The minimal polynomial of the XYZ model on an open chain of three sites

Each site has a spin ½ with Pauli matrices X, Y, Z, and a string is a product of these. Without writing a matrix, find the lowest eigenvalue E₀ of
  (a) H = 4X₁X₂ + 4X₂X₃ + 4Y₁Y₂ + 4Y₂Y₃ + Z₁Z₂ + Z₂Z₃
  (b) H = −3X₁X₂ − 3X₂X₃ − Y₁Y₂ − Y₂Y₃ + Z₁Z₂ + Z₂Z₃
  (c) H = 3X₁X₂ + 3X₂X₃ + 3Y₁Y₂ + 3Y₂Y₃ + Z₁Z₂ + Z₂Z₃

(a) In H², only commuting pairs leave cross terms:
  2(4X₁X₂)(4X₂X₃) = 32X₁X₃
  2(4X₁X₂)(4Y₁Y₂) = −32Z₁Z₂
  2(4X₁X₂)(Z₁Z₂) = −8Y₁Y₂
  2(4X₂X₃)(4Y₂Y₃) = −32Z₂Z₃
  2(4X₂X₃)(Z₂Z₃) = −8Y₂Y₃
  2(4Y₁Y₂)(4Y₂Y₃) = 32Y₁Y₃
  2(4Y₁Y₂)(Z₁Z₂) = −8X₁X₂
  2(4Y₂Y₃)(Z₂Z₃) = −8X₂X₃
  2(Z₁Z₂)(Z₂Z₃) = 2Z₁Z₃
Multiplying on,
  H² = 66 + 32X₁X₃ − 32Z₁Z₂ − 8Y₁Y₂ − 32Z₂Z₃ − 8Y₂Y₃ + 32Y₁Y₃ − 8X₁X₂ − 8X₂X₃ + 2Z₁Z₃
  H³ = −192 + 528X₁X₂ + 528X₂X₃ + 528Y₁Y₂ + 528Y₂Y₃ + 132Z₁Z₂ + 132Z₂Z₃ − 64Z₁Z₃ − 64Y₁Y₃ − 64X₁X₃
  H⁴ = 8712 + 4224X₁X₃ − 4480Z₁Z₂ − 2080Y₁Y₂ − 4480Z₂Z₃ − 2080Y₂Y₃ + 4224Y₁Y₃ − 2080X₁X₂ − 2080X₂X₃ + 264Z₁Z₃

Try H⁴ = a + bH + cH² + dH³. Four of the coefficients require
  X₁X₃: 32c − 64d = 4224
  Z₁Z₃: 2c − 64d = 264
  constant: a + 66c − 192d = 8712
  X₁X₂: 4b − 8c + 528d = −2080
The only solution is a = 0, b = −256, c = 132, d = 0, and it fits every string. No lower degree works, so the eigenvalues are exactly the roots of x⁴ − 132x² + 256x = x(x − 2)(x² + 2x − 128). The lowest root is −1 − √129 ≈ −12.3578.

Dividing out that root leaves q(x) = x³ + (−1 − √129)x² + (−2 + 2√129)x, with q(E₀) = −1032 − 264√129, and the projector on the lowest level is
  q(H)/q(E₀) = (1/4)[1 − (8√129/129)X₁X₂ − (8√129/129)X₂X₃ − (8√129/129)Y₁Y₂ − (8√129/129)Y₂Y₃ + (−1/2 − √129/258)Z₁Z₂ + (−1/2 − √129/258)Z₂Z₃ + (1/2 − √129/258)X₁X₃ + (1/2 − √129/258)Y₁Y₃ + (√129/129)Z₁Z₃].
Its trace is 8·(1/4) = 2, the number of ground states, and each coefficient in the bracket is that string's mean over them. As a check, ⟨H⟩ = 4·(−8√129/129) + 4·(−8√129/129) + 4·(−8√129/129) + 4·(−8√129/129) − 1/2 − √129/258 − 1/2 − √129/258 = −1 − √129.

(b) The cross terms are
  2(−3X₁X₂)(−3X₂X₃) = 18X₁X₃
  2(−3X₁X₂)(−Y₁Y₂) = −6Z₁Z₂
  2(−3X₁X₂)(Z₁Z₂) = 6Y₁Y₂
  2(−3X₂X₃)(−Y₂Y₃) = −6Z₂Z₃
  2(−3X₂X₃)(Z₂Z₃) = 6Y₂Y₃
  2(−Y₁Y₂)(−Y₂Y₃) = 2Y₁Y₃
  2(−Y₁Y₂)(Z₁Z₂) = 2X₁X₂
  2(−Y₂Y₃)(Z₂Z₃) = 2X₂X₃
  2(Z₁Z₂)(Z₂Z₃) = 2Z₁Z₃
Multiplying on,
  H² = 22 + 18X₁X₃ − 6Z₁Z₂ + 6Y₁Y₂ − 6Z₂Z₃ + 6Y₂Y₃ + 2Y₁Y₃ + 2X₁X₂ + 2X₂X₃ + 2Z₁Z₃
  H³ = −36 − 132X₁X₂ − 132X₂X₃ − 44Y₁Y₂ − 44Y₂Y₃ + 44Z₁Z₂ + 44Z₂Z₃ − 12Z₁Z₃ − 12Y₁Y₃ − 12X₁X₃
  H⁴ = 968 + 792X₁X₃ − 312Z₁Z₂ + 312Y₁Y₂ − 312Z₂Z₃ + 312Y₂Y₃ + 88Y₁Y₃ + 232X₁X₂ + 232X₂X₃ + 88Z₁Z₃

Try H⁴ = a + bH + cH² + dH³. Four of the coefficients require
  X₁X₃: 18c − 12d = 792
  Y₁Y₃: 2c − 12d = 88
  constant: a + 22c − 36d = 968
  X₁X₂: −3b + 2c − 132d = 232
The only solution is a = 0, b = −48, c = 44, d = 0, which fits every string and gives x⁴ − 44x² + 48x = x(x − 6)(x² + 6x − 8). The lowest root is −3 − √17 ≈ −7.1231.

Now q(x) = x³ + (−3 − √17)x² + (−18 + 6√17)x, with q(E₀) = −408 − 88√17, and
  q(H)/q(E₀) = (1/4)[1 + (1/2 + 3√17/34)X₁X₂ + (1/2 + 3√17/34)X₂X₃ + (2√17/17)Y₁Y₂ + (2√17/17)Y₂Y₃ − (2√17/17)Z₁Z₂ − (2√17/17)Z₂Z₃ + (3√17/17)X₁X₃ + (1/2 − 3√17/34)Y₁Y₃ + (1/2 − 3√17/34)Z₁Z₃].
Its trace is 8·(1/4) = 2. As a check, ⟨H⟩ = −3·(1/2 + 3√17/34) − 3·(1/2 + 3√17/34) − 2√17/17 − 2√17/17 − 2√17/17 − 2√17/17 = −3 − √17.

(c) The cross terms are
  2(3X₁X₂)(3X₂X₃) = 18X₁X₃
  2(3X₁X₂)(3Y₁Y₂) = −18Z₁Z₂
  2(3X₁X₂)(Z₁Z₂) = −6Y₁Y₂
  2(3X₂X₃)(3Y₂Y₃) = −18Z₂Z₃
  2(3X₂X₃)(Z₂Z₃) = −6Y₂Y₃
  2(3Y₁Y₂)(3Y₂Y₃) = 18Y₁Y₃
  2(3Y₁Y₂)(Z₁Z₂) = −6X₁X₂
  2(3Y₂Y₃)(Z₂Z₃) = −6X₂X₃
  2(Z₁Z₂)(Z₂Z₃) = 2Z₁Z₃
Multiplying on,
  H² = 38 + 18X₁X₃ − 18Z₁Z₂ − 6Y₁Y₂ − 18Z₂Z₃ − 6Y₂Y₃ + 18Y₁Y₃ − 6X₁X₂ − 6X₂X₃ + 2Z₁Z₃
  H³ = −108 + 228X₁X₂ + 228X₂X₃ + 228Y₁Y₂ + 228Y₂Y₃ + 76Z₁Z₂ + 76Z₂Z₃ − 36Z₁Z₃ − 36Y₁Y₃ − 36X₁X₃
  H⁴ = 2888 + 1368X₁X₃ − 1512Z₁Z₂ − 888Y₁Y₂ − 1512Z₂Z₃ − 888Y₂Y₃ + 1368Y₁Y₃ − 888X₁X₂ − 888X₂X₃ + 152Z₁Z₃

Try H⁴ = a + bH + cH² + dH³. Four of the coefficients require
  X₁X₃: 18c − 36d = 1368
  Z₁Z₃: 2c − 36d = 152
  constant: a + 38c − 108d = 2888
  X₁X₂: 3b − 6c + 228d = −888
The only solution is a = 0, b = −144, c = 76, d = 0, which fits every string and gives x⁴ − 76x² + 144x = x(x − 2)(x² + 2x − 72). The lowest root is −1 − √73 ≈ −9.5440.

Now q(x) = x³ + (−1 − √73)x² + (−2 + 2√73)x, with q(E₀) = −584 − 152√73, and
  q(H)/q(E₀) = (1/4)[1 − (6√73/73)X₁X₂ − (6√73/73)X₂X₃ − (6√73/73)Y₁Y₂ − (6√73/73)Y₂Y₃ + (−1/2 − √73/146)Z₁Z₂ + (−1/2 − √73/146)Z₂Z₃ + (1/2 − √73/146)X₁X₃ + (1/2 − √73/146)Y₁Y₃ + (√73/73)Z₁Z₃].
Its trace is 8·(1/4) = 2. As a check, ⟨H⟩ = 3·(−6√73/73) + 3·(−6√73/73) + 3·(−6√73/73) + 3·(−6√73/73) − 1/2 − √73/146 − 1/2 − √73/146 = −1 − √73.